The best shape of cluster for the two-orbital Kanamori model on the triangular bilayer at n = 2

Spin-½ electrons move on an infinite two-dimensional lattice with sites A and B in each cell. Each site i also has a second orbital, labelled i′. Each cell's bonds, with the far end's cell offset in brackets, are of two types:
  α: A–A(1,0), B–B(1,0), A–A(0,1), B–B(0,1), A–A(1,1), B–B(1,1), with t = 1, t′ = 0.5
  β (between the layers): A–B, with t = 0.7, t′ = 0.35
Each site has seven bonds.

  H = Σ_bonds [−t T_ij − t′ T_i′j′] + Σ_sites [U d_i + U₂ d_i′ + U′ n_i n_i′ − J_H(2 S_i·S_i′ + (1/2) n_i n_i′ − P_ii′)],

with T_ij = Σ_σ (c†_iσ c_jσ + h.c.), n_i = n_i↑ + n_i↓, d_i = n_i↑ n_i↓, S_i the spin at i and P_ij = c†_i↑ c†_i↓ c_j↓ c_j↑ + h.c. Here U = 6, U₂ = 6, U′ = 3 and J_H = 1.5. There are n = 2 electrons per site, or 4 per cell, and e is the ground-state energy per site.

Which of these clusters of four sites gives the highest lower bound on e? Sites are named by position, so B10 is site B of cell (1,0).
  (a) A00 B00 A01 A10
  (b) A00 B00 A01 B11
  (c) A00 B00 A01 B01
  (d) A00 B00 A01 A11

Bounds are rounded outwards (lower ones down, upper ones up), and a tiny safety margin can shift even round values. Gaps come from the printed numbers.

Averaging a ground state over the lattice's symmetries keeps its energy and gives equivalent terms equal means. All sites are equivalent. So if a cluster operator h has the same total coefficient, for each type of term, as one cell of H − μ Σ (n_i + n_i′), then 2e − 4μ = ⟨h⟩, which is at least the lowest level λ of h over all sectors of particle number and Sᶻ. Each bound has its own best μ, and a cluster's means refer to a mixture of the lowest states of h with the right density. A cell has six α bonds and one β bond, so with the sites numbered as listed, equal weights are:
cluster | bonds | shape | weight of a bond (α, β) | of a site
(a) | α 13 14, β 12 | star | 3, 1 | 1/2
(b) | α 13 24, β 12 | path | 3, 1 | 1/2
(c) | α 13 24, β 12 34 | 4-ring | 3, 1/2 | 1/2
(d) | α 13 14 34, β 12 | triangle, one dangling site | 2, 1 | 1/2

Upper bounds come from trial states. Uncorrelated sites, filled at random so as to minimize just the on-site terms, have energy 1.5. A Hartree–Fock state in a tripled cell (local spins up to 0.48 per orbital, hardly any net spin) gives e ≤ 0.7486. Separate strips holding 3/7 of the bonds, in matrix-product states of bond dimension 50, give e ≤ 1.0690. A gap is the distance from a lower bound to 0.7486, relative to the energy 1.5 − 0.7486 = 0.7514 gained over the uncorrelated sites.

Each bound is at its best μ. N lists the particle numbers in one optimal mixture, with uncertified probabilities.
cluster | equal weights | optimized weights | gap | N | seconds
(a) | −2.9523 | −2.1025 | 379% | 6 (0.04), 7 (0.08), 8 (0.77), 9 (0.07), 10 (0.04) | 36
(b) | −4.4926 | −4.4907 | 697% | 8 | 7
(c) | −4.4425 | −4.4425 | 691% | 8 | 2
(d) | −1.3907 | −0.9894 | 231% | 7 (0.10), 8 (0.80), 9 (0.10) | 18

Cluster (d) is best either way. Reweighting helps (a) most, by 0.8498.

The weights of (b), at μ = 8.17, round to
  h = −6(T_13 + T_24)/2 − 3(T_1′3′ + T_2′4′)/2 − 0.7 T_12 − 0.35 T_1′2′ + 2.25(P_11′ + P_22′)/2 + 0.75(P_33′ + P_44′)/2 − 5.21(S_1·S_1′ + S_2·S_2′)/2 − 0.79(S_3·S_3′ + S_4·S_4′)/2 + 9.18(d_1 + d_2)/2 + 2.82(d_3 + d_4)/2 + 9.45(d_1′ + d_2′)/2 + 2.55(d_3′ + d_4′)/2 + 3.23(n_1 n_1′ + n_2 n_2′)/2 + 1.27(n_3 n_3′ + n_4 n_4′)/2 − 10.74(n_1 + n_2)/2 − 5.6(n_3 + n_4)/2 − 10.88(n_1′ + n_2′)/2 − 5.46(n_3′ + n_4′)/2.
With 0, 1, 2, … electrons the lowest levels are about 0.00, −7.85, −15.08, −20.76, −26.23, −30.97, −35.53, −38.69, −41.661, −41.60, −41.36, −39.73, −37.91, −35.36, −32.60, −28.29, −23.36. The proved minimum gives e ≥ [−41.6613 + 8.17 × 4]/2 ≥ −4.4907.

The weights of (a), at μ = 5.25, round to
  h = −6(T_13 + T_14)/2 − 3(T_1′3′ + T_1′4′)/2 − 0.7 T_12 − 0.35 T_1′2′ + 2.69 P_11′ + 0.31(P_33′ + P_44′)/2 − 6.03 S_1·S_1′ + 0.03(S_3·S_3′ + S_4·S_4′)/2 + 11.58 d_1 + 0.42(d_3 + d_4)/2 + 9.93 d_1′ − 0.01 d_2′ + 2.08(d_3′ + d_4′)/2 + 3.45 n_1 n_1′ + 1.05(n_3 n_3′ + n_4 n_4′)/2 − 9.24 n_1 − 1.26(n_3 + n_4)/2 − 8.42 n_1′ + 0.01 n_2′ − 2.09(n_3′ + n_4′)/2.
The levels are about 0.00, −11.02, −18.53, −22.33, −24.58, −25.15, −25.209, −25.210, −25.210, −25.204, −25.199, −25.14, −24.57, −22.32, −18.52, −11.02, 0.00. The proved minimum gives e ≥ [−25.2104 + 5.25 × 4]/2 = −2.1052. A separate certificate, not shown, has less rounded coefficients, and its own minimum over all particle numbers gives −2.1025.

For (d), at μ = 6.73, h is the sum over rows of the coefficient times the average of the operators.
operators | equal share | mean at equal shares (uncertified) | optimized coefficient, rounded
T_ij on α bonds, total −6:
  T_13, T_14 | 2/3 | 1.27 | −4.35
  T_34 | 1/3 | 1.29 | −1.65
T_i′j′ on α bonds, total −3:
  T_1′3′, T_1′4′ | 2/3 | 0.68 | −2.14
  T_3′4′ | 1/3 | 0.64 | −0.86
d_i, total 12:
  d_1 | 1/4 | 0.09 | 6.11
  d_2 | 1/4 | 0.004 | 0.32
  d_3, d_4 | 1/2 | 0.08 | 5.57
d_i′, total 12:
  d_1′ | 1/4 | 0.31 | 5.62
  d_2′ | 1/4 | 0.06 | 0.29
  d_3′, d_4′ | 1/2 | 0.32 | 6.09
n_i n_i′, total 4.5:
  n_1 n_1′ | 1/4 | 0.84 | 2.32
  n_2 n_2′ | 1/4 | 1.04 | 0
  n_3 n_3′, n_4 n_4′ | 1/2 | 0.85 | 2.18
S_i·S_i′, total −6:
  S_1·S_1′ | 1/4 | 0.02 | −3.57
  S_2·S_2′ | 1/4 | 0.23 | 0.01
  S_3·S_3′, S_4·S_4′ | 1/2 | 0.02 | −2.44
P_ii′, total 3:
  P_11′ | 1/4 | −0.04 | 1.13
  P_22′ | 1/4 | −0.002 | 0.05
  P_33′, P_44′ | 1/2 | −0.04 | 1.82
n_i, total −13.46:
  n_1 | 1/4 | 0.68 | −6.26
  n_2 | 1/4 | 0.98 | 0.11
  n_3, n_4 | 1/2 | 0.68 | −7.31
n_i′, total −13.46:
  n_1′ | 1/4 | 1.29 | −6.19
  n_2′ | 1/4 | 1.06 | −0.22
  n_3′, n_4′ | 1/2 | 1.32 | −7.05
The terms that leave no choice add −0.7 T_12 − 0.35 T_1′2′.
The levels are about 0.00, −8.93, −16.32, −22.05, −26.53, −28.03, −28.64, −28.901, −28.906, −28.901, −28.66, −28.06, −26.64, −24.55, −21.66, −17.90, −11.84. The proved minimum gives e ≥ [−28.9059 + 6.73 × 4]/2 ≥ −0.9930. A separate certificate with less rounded coefficients gives −0.9894. Equal weights let ⟨n_2⟩ exceed ⟨n_3⟩ by 0.30, and the optimum brings both to about 0.96.

The gap 1.7380 of (d) splits among the terms of H by the difference of their uncertified means:
term | coefficient per site | mean in the bound | in the best trial state | part of the gap
T_ij on α bonds | −3 | 0.92880 | 0.31922 | 1.829
T_i′j′ on α bonds | −1.5 | 0.69961 | 0.19084 | 0.763
T_ij on β bonds | −0.35 | 0.89955 | 0.29779 | 0.211
T_i′j′ on β bonds | −0.175 | 0.67294 | 0.17692 | 0.087
d_i | 6 | 0.13404 | 0.06241 | −0.430
d_i′ | 6 | 0.10743 | 0.02086 | −0.519
n_i n_i′ | 2.25 | 0.97002 | 1.00000 | 0.067
S_i·S_i′ | −3 | 0.11177 | 0.20733 | −0.287
P_ii′ | 1.5 | −0.01130 | 0.00000 | 0.017

Two shapes can share H, each adding its own λ. Pairing (d) with (a) gains nothing at this precision. No other pair was tried.

Result: −0.9894 ≤ e ≤ 0.7486, a gap of 231%. The lower bound comes from the separate certificate for cluster (d).

With U, U₂, U′ and J_H set to zero, the optimized bounds become (a) −6.4501, (b) −9.0611, (c) −9.0001 and (d) −5.3306, so the lead is unchanged.